A lower bound worked in full for cyanogen chloride (ClCN), (4e, 4o)

The model geometry is linear, with these bond lengths in Å: C–Cl 1.63; C–N 1.16. H is the Coulomb Hamiltonian of 4 electrons in the 4 natural orbitals of a ¹A₁ CASSCF/cc-pVDZ solution, with 13 inner orbitals (9 a₁, 2 b₁, 2 b₂) kept full.

Orbitals (C2v labels; main atomic weights):
1 (b₁), 2 (b₂): π(C–N); N 2p 53%, C 2p 45%
3 (b₁), 4 (b₂): π*(C–N); C 2p 50%, N 2p 46%

With E_pq = Σ_σ a†_pσ a_qσ, and leaving out the constant energy of the nuclei and inner orbitals, H = Σ h_pq E_pq + ½ Σ (pq|rs)(E_pq E_rs − δ_qr E_ps). The integrals below, rounded to whole millihartrees (mEh), define this finite model, whose lower bounds say nothing about the continuum. Those not related to them by permutation symmetry are zero.
h₁₁ = −1993, h₂₂ = −1993, h₃₃ = −1595, h₄₄ = −1595, h₁₃ = 127, h₂₄ = −127
(11|11) = 534, (22|22) = 534, (33|33) = 578, (44|44) = 578, (11|22) = 491, (11|33) = 540, (11|44) = 501, (22|33) = 501, (22|44) = 540, (33|44) = 532
(12|12) = 22, (13|13) = 162, (14|14) = 16, (23|23) = 16, (24|24) = 162, (34|34) = 23
(11|13) = −47, (11|24) = 41, (12|14) = 3, (12|23) = −3, (12|34) = −20, (13|22) = −41, (13|24) = −131, (13|33) = −42, (13|44) = −38, (14|23) = −16, (14|34) = −2, (22|24) = 47, (23|34) = 2, (24|33) = 38, (24|44) = 42

Enclose its lowest singlet energy E by a trial state and a certificate short enough to check.

Energy bounds are rounded outwards (lower ones down, upper ones up), and floors on eigenvalues and the certificate's constant are rounded down. Gaps come from the printed energies.

The determinant Φ with occupations |2200⟩ has E₀ = 2h₁₁ + 2h₂₂ + (11|11) + (22|22) + 4(11|22) − 2(12|12) = −4984. These orthogonal functions have its spin:
E₃₁E₄₂Φ, with squared norm 4 and coupling to Φ 4(13|24) − 2(14|23) = −492
E₃₁²Φ/2, with coupling to Φ (13|13) = 162, lies −2h₁₁ + 2h₃₃ − (11|11) + (33|33) − 4(11|22) + 4(22|33) + 2(12|12) − 2(23|23) = 892 above it
E₄₂²Φ/2, with coupling to Φ (24|24) = 162
E₃₁²E₄₂²Φ/4, with coupling to Φ 0
On Φ and these, H − E₀ has the lower triangle [0; −492, 4794; 162, −484, 892; 162, −484, 0, 892; 0, −492, 162, 162, 1842]. The coefficients 1, 0.07, −0.14, −0.14, 0.04 give E ≤ −4984 − 85.607/1.0604 ≤ −5064.73. Full CI, which is numerically exact, gives E ≤ −5067.203, so the correlation energy E₀ − E is 83.203 mEh.

On 4 electrons, H is a sum over pairs of K = (h + h′)/3 + v, where h and h′ act on the pair's two electrons and v is their repulsion. A singlet has on average 3 singlet and 3 triplet pairs. Each costs at least K's lowest eigenvalue for its spin (the D condition). The normalized pair 11 has 2×(−1993)/3 + 534 = −794.7, and 12 has (−1993 − 1993)/3 + 491 ± 22. Here are K's blocks, as rounded lower triangles, each with a floor on its eigenvalues that was proved by exact elimination.
Singlet 11, 13, 22, 24, 33, 44: [−794.7; −6.6, −494.0; 22.0, −4.2, −794.7; 4.2, −36.0, 6.6, −494.0; 162.0, 0.5, 16.0, 2.8, −485.3; 16.0, −2.8, 162.0, −0.5, 23.0, −485.3] ≥ −874.9
Singlet 12, 14, 23, 34: [−815.7; 1.7, −679.0; −1.7, −151.0, −679.0; −147.0, 2.3, −2.3, −508.3] ≥ −874.8
Triplet 12, 14, 23, 34: [−859.7; −4.3, −711.0; −4.3, 111.0, −711.0; −115.0, 6.3, 6.3, −554.3] ≥ −898.2
Triplet 13, 24: [−818.0; −4.0, −818.0] ≥ −822.0
So E ≥ −3×874.9 − 3×898.2 = −5319.3, a gap of 303% of the correlation energy.

Holes give the Q condition. The full shell has the Fock elements F₁₁ = −1993 + 534 + 2×491 − 22 + 2×540 − 162 + 2×501 − 16 = 1405, F₂₂ = −1993 + 534 + 2×491 − 22 + 2×501 − 16 + 2×540 − 162 = 1405, F₃₃ = −1595 + 578 + 2×540 − 162 + 2×501 − 16 + 2×532 − 23 = 1928, F₄₄ = −1595 + 578 + 2×501 − 16 + 2×540 − 162 + 2×532 − 23 = 1928, F₁₃ = −115 and F₂₄ = 115, and the energy tr(h + F) = −510. Its 4 holes have −F for h and the same repulsion, and form 3 singlet and 3 triplet pairs.
Singlet 11, 13, 22, 24, 33, 44: [−402.7; −12.3, −409.0; 22.0, −4.2, −402.7; 4.2, −36.0, 12.3, −409.0; 162.0, −5.2, 16.0, 2.8, −707.3; 16.0, −2.8, 162.0, 5.2, 23.0, −707.3] ≥ −788.9
Singlet 12, 14, 23, 34: [−423.7; 5.7, −594.0; −5.7, −151.0, −594.0; −147.0, −1.7, 1.7, −730.3] ≥ −789.5
Triplet 12, 14, 23, 34: [−467.7; −0.3, −626.0; −0.3, 111.0, −626.0; −115.0, 2.3, 2.3, −776.3] ≥ −814.5
Triplet 13, 24: [−733.0; −4.0, −733.0] ≥ −737.0
So E ≥ −510 − 3×789.5 − 3×814.5 = −5322.0, a gap of 306%.

Subtracting squares first does better. Let γ_pq = ⟨E_pq⟩ and Γ_pq,rs = Σ_στ ⟨a†_pσ a†_qτ a_sτ a_rσ⟩ = Γ_qp,sr = Γ_rs,pq in a real state, so that ⟨H⟩ = Σ h_pq γ_pq + ½ Σ (pr|qs) Γ_pq,rs. ‖B‖² is ⟨B†B⟩ summed over any spin components, P†_pq = a†_p↑a†_q↓ + a†_q↑a†_p↓ (one term if p = q), and σ_pq = a†_p σ a_q with Pauli's matrices.
s₁ = ‖E₁₃ − 0.99E₂₄ + 0.3E₃₁ − 0.3E₄₂‖² = 0.09γ₁₁ + 0.09γ₂₂ + γ₃₃ + 0.9801γ₄₄ + 1.09Γ₁₃,₃₁ + 1.0701Γ₂₄,₄₂ + 0.6Γ₁₁,₃₃ − 1.194Γ₁₂,₃₄ − 2.16Γ₁₄,₃₂ + 0.594Γ₂₂,₄₄
s₂ = ‖E₂₃ − 0.06E₂₁‖² = 0.0036γ₁₁ + γ₃₃ − 0.12γ₁₃ + 0.0036Γ₁₂,₂₁ + Γ₂₃,₃₂ − 0.12Γ₁₂,₂₃
s₃ = ‖σ₂₄ − 0.43σ₁₃ − 0.17σ₄₂ + 0.11σ₃₁‖² = 0.0363γ₁₁ + 0.0867γ₂₂ + 0.5547γ₃₃ + 3γ₄₄ − 0.394Γ₁₃,₁₃ − 0.197Γ₁₃,₃₁ − 2.0578Γ₂₄,₂₄ − 1.0289Γ₂₄,₄₂ + 0.2838Γ₁₁,₃₃ − 0.3662Γ₁₂,₃₄ − 0.7324Γ₁₂,₄₃ + 1.7948Γ₁₄,₂₃ + 0.8974Γ₁₄,₃₂ + 1.02Γ₂₂,₄₄
s₄ = ‖E₁₂ − 0.98E₃₄ + 0.25E₁₄‖² = γ₂₂ + 1.0229γ₄₄ + 0.5γ₂₄ + Γ₁₂,₂₁ + 0.0625Γ₁₄,₄₁ + 0.9604Γ₃₄,₄₃ + 0.5Γ₁₂,₄₁ − 1.96Γ₁₄,₂₃ − 0.49Γ₁₄,₄₃
s₅ = ‖P†₁₁ + 0.18P†₂₂ + 0.15P†₃₃ + 0.08P†₄₄‖² = 1.0613 − γ₁₁ − 0.0324γ₂₂ − 0.0225γ₃₃ − 0.0064γ₄₄ + 0.5Γ₁₁,₁₁ + 0.0162Γ₂₂,₂₂ + 0.01125Γ₃₃,₃₃ + 0.0032Γ₄₄,₄₄ + 0.18Γ₁₁,₂₂ + 0.15Γ₁₁,₃₃ + 0.08Γ₁₁,₄₄ + 0.027Γ₂₂,₃₃ + 0.0144Γ₂₂,₄₄ + 0.012Γ₃₃,₄₄
s₆ = ‖P†₁₁ − 0.9P†₁₃ + 0.49P†₂₄‖² = 3.1002 − 1.81γ₁₁ − 0.2401γ₂₂ − 0.81γ₃₃ − 0.2401γ₄₄ + 1.8γ₁₃ + 0.5Γ₁₁,₁₁ + 0.81Γ₁₃,₁₃ + 0.81Γ₁₃,₃₁ + 0.2401Γ₂₄,₂₄ + 0.2401Γ₂₄,₄₂ − 1.8Γ₁₁,₁₃ + 0.98Γ₁₁,₂₄ − 0.882Γ₁₃,₂₄ − 0.882Γ₁₃,₄₂
s₇ = ‖E₂₄ + 0.99E₁₃ − 0.04E₃₁ − 0.03E₄₂‖² = 0.0016γ₁₁ + 0.0009γ₂₂ + 0.9801γ₃₃ + γ₄₄ + 0.9817Γ₁₃,₃₁ + 1.0009Γ₂₄,₄₂ − 0.0792Γ₁₁,₃₃ − 0.1394Γ₁₂,₃₄ + 1.9824Γ₁₄,₃₂ − 0.06Γ₂₂,₄₄
s₈ = ‖E₁₄ − 0.22E₁₂ + 0.03E₃₄‖² = 0.0484γ₂₂ + 1.0009γ₄₄ − 0.44γ₂₄ + 0.0484Γ₁₂,₂₁ + Γ₁₄,₄₁ + 0.0009Γ₃₄,₄₃ − 0.44Γ₁₂,₄₁ − 0.0132Γ₁₄,₂₃ + 0.06Γ₁₄,₄₃
s₉ = ‖P†₂₂ − 0.19P†₁₁ + 0.14P†₄₄ + 0.03P†₃₃‖² = 1.0566 − 0.0361γ₁₁ − γ₂₂ − 0.0009γ₃₃ − 0.0196γ₄₄ + 0.01805Γ₁₁,₁₁ + 0.5Γ₂₂,₂₂ + 0.00045Γ₃₃,₃₃ + 0.0098Γ₄₄,₄₄ − 0.19Γ₁₁,₂₂ − 0.0057Γ₁₁,₃₃ − 0.0266Γ₁₁,₄₄ + 0.03Γ₂₂,₃₃ + 0.14Γ₂₂,₄₄ + 0.0042Γ₃₃,₄₄

In ⟨H⟩ − 192s₁ − 47.2s₂ − 33s₃ − 50.8s₄ − 122s₅ − 6.2s₆ − 59s₇ − 24.9s₈ − 12s₉, these coefficients change:
constant: −1.0613×122 − 3.1002×6.2 − 1.0566×12 ≥ −161.38
γ₁₁: −1993 − 0.09×192 − 0.0036×47.2 − 0.0363×33 + 122 + 1.81×6.2 − 0.0016×59 + 0.0361×12 ≈ −1878.09
γ₂₂: −1993 − 0.09×192 − 0.0867×33 − 50.8 + 0.0324×122 + 0.2401×6.2 − 0.0009×59 − 0.0484×24.9 + 12 ≈ −2047.76
γ₃₃: −1595 − 192 − 47.2 − 0.5547×33 + 0.0225×122 + 0.81×6.2 − 0.9801×59 + 0.0009×12 ≈ −1902.55
γ₄₄: −1595 − 0.9801×192 − 3×33 − 1.0229×50.8 + 0.0064×122 + 0.2401×6.2 − 59 − 1.0009×24.9 + 0.0196×12 ≈ −2015.56
γ₁₃: 254 + 0.12×47.2 − 1.8×6.2 ≈ 248.5
γ₂₄: −254 − 0.5×50.8 + 0.44×24.9 ≈ −268.44
Γ₁₁,₁₁: 267 − 0.5×122 − 0.5×6.2 − 0.01805×12 ≈ 202.68
Γ₁₂,₂₁: 22 − 0.0036×47.2 − 50.8 − 0.0484×24.9 ≈ −30.18
Γ₁₃,₁₃: 540 + 0.394×33 − 0.81×6.2 = 547.98
Γ₁₃,₃₁: 162 − 1.09×192 + 0.197×33 − 0.81×6.2 − 0.9817×59 ≈ −103.72
Γ₁₄,₄₁: 16 − 0.0625×50.8 − 24.9 ≈ −12.08
Γ₂₂,₂₂: 267 − 0.0162×122 − 0.5×12 ≈ 259.02
Γ₂₃,₃₂: 16 − 47.2 = −31.2
Γ₂₄,₂₄: 540 + 2.0578×33 − 0.2401×6.2 ≈ 606.42
Γ₂₄,₄₂: 162 − 1.0701×192 + 1.0289×33 − 0.2401×6.2 − 1.0009×59 ≈ −70.05
Γ₃₃,₃₃: 289 − 0.01125×122 − 0.00045×12 ≈ 287.62
Γ₃₄,₄₃: 23 − 0.9604×50.8 − 0.0009×24.9 ≈ −25.81
Γ₄₄,₄₄: 289 − 0.0032×122 − 0.0098×12 ≈ 288.49
Γ₁₁,₁₃: −94 + 1.8×6.2 = −82.84
Γ₁₁,₂₂: 22 − 0.18×122 + 0.19×12 = 2.32
Γ₁₁,₂₄: 6 − 0.98×6.2 ≈ −0.08
Γ₁₁,₃₃: 162 − 0.6×192 − 0.2838×33 − 0.15×122 + 0.0792×59 + 0.0057×12 ≈ 23.88
Γ₁₁,₄₄: 16 − 0.08×122 + 0.0266×12 ≈ 6.56
Γ₁₂,₂₃: −6 + 0.12×47.2 ≈ −0.34
Γ₁₂,₃₄: −262 + 1.194×192 + 0.3662×33 + 0.1394×59 ≈ −12.44
Γ₁₂,₄₁: 6 − 0.5×50.8 + 0.44×24.9 ≈ −8.44
Γ₁₂,₄₃: −32 + 0.7324×33 ≈ −7.83
Γ₁₃,₂₄: −40 + 0.882×6.2 ≈ −34.53
Γ₁₃,₄₂: −32 + 0.882×6.2 ≈ −26.53
Γ₁₄,₂₃: −40 − 1.7948×33 + 1.96×50.8 + 0.0132×24.9 ≈ 0.67
Γ₁₄,₃₂: −262 + 2.16×192 − 0.8974×33 − 1.9824×59 ≈ 6.14
Γ₁₄,₄₃: −4 + 0.49×50.8 − 0.06×24.9 ≈ 19.4
Γ₂₂,₃₃: 16 − 0.027×122 − 0.03×12 ≈ 12.35
Γ₂₂,₄₄: 162 − 0.594×192 − 1.02×33 − 0.0144×122 + 0.06×59 − 0.14×12 ≈ 14.4
Γ₃₃,₄₄: 23 − 0.012×122 − 0.0042×12 ≈ 21.49
Sharing each, unrounded, among its equal moments gives new integrals, and a new K.
Singlet 11, 13, 22, 24, 33, 44: [−846.69; 0.00, −815.95; 2.32, −4.24, −847.12; −0.05, −30.53, 3.20, −818.07; 23.88, −0.82, 12.35, 2.83, −693.12; 6.56, −2.83, 14.40, −3.88, 21.49, −766.72] ≥ −850.54
Singlet 12, 14, 23, 34: [−847.79; −7.96, −808.96; 0.25, 3.41, −846.97; −10.14, 13.12, −4.74, −799.85] ≥ −850.57
Triplet 12, 14, 23, 34: [−787.44; 0.48, −784.81; −0.59, −2.74, −784.57; −2.31, −6.28, 8.74, −748.23] ≥ −787.59
Triplet 13, 24: [−608.51; −4.00, −677.97] ≥ −678.21
So E ≥ −161.38 − 3×850.57 − 3×787.59 = −5075.86, a gap of 10%, and with the short trial state −5075.86 ≤ E ≤ −5064.73.

What each square buys, with the weights optimized afresh each time:
square | E ≥ with those up to it | E ≥ with all but it
s₁ | −5123.4 | −5301
s₂ | −5120.1 | −5085.1
s₃ | −5119.1 | −5082.9
s₄ | −5119.0 | −5119.1
s₅ | −5090.3 | −5115.7
s₆ | −5085.5 | −5078.8
s₇ | −5083.2 | −5082.8
s₈ | −5080.4 | −5081.3
s₉ | −5075.5 | −5080.4

A semidefinite program over all squares of aa, a†a† and a†a (DQG) certifies −5069.91 (a gap of 3.3%, in 0.05 s). Adding T1 and T2′, the sums of two squares of cubic operators whose three-electron terms cancel, gives −5068.007 (a gap of 0.97%, in 0.2 s).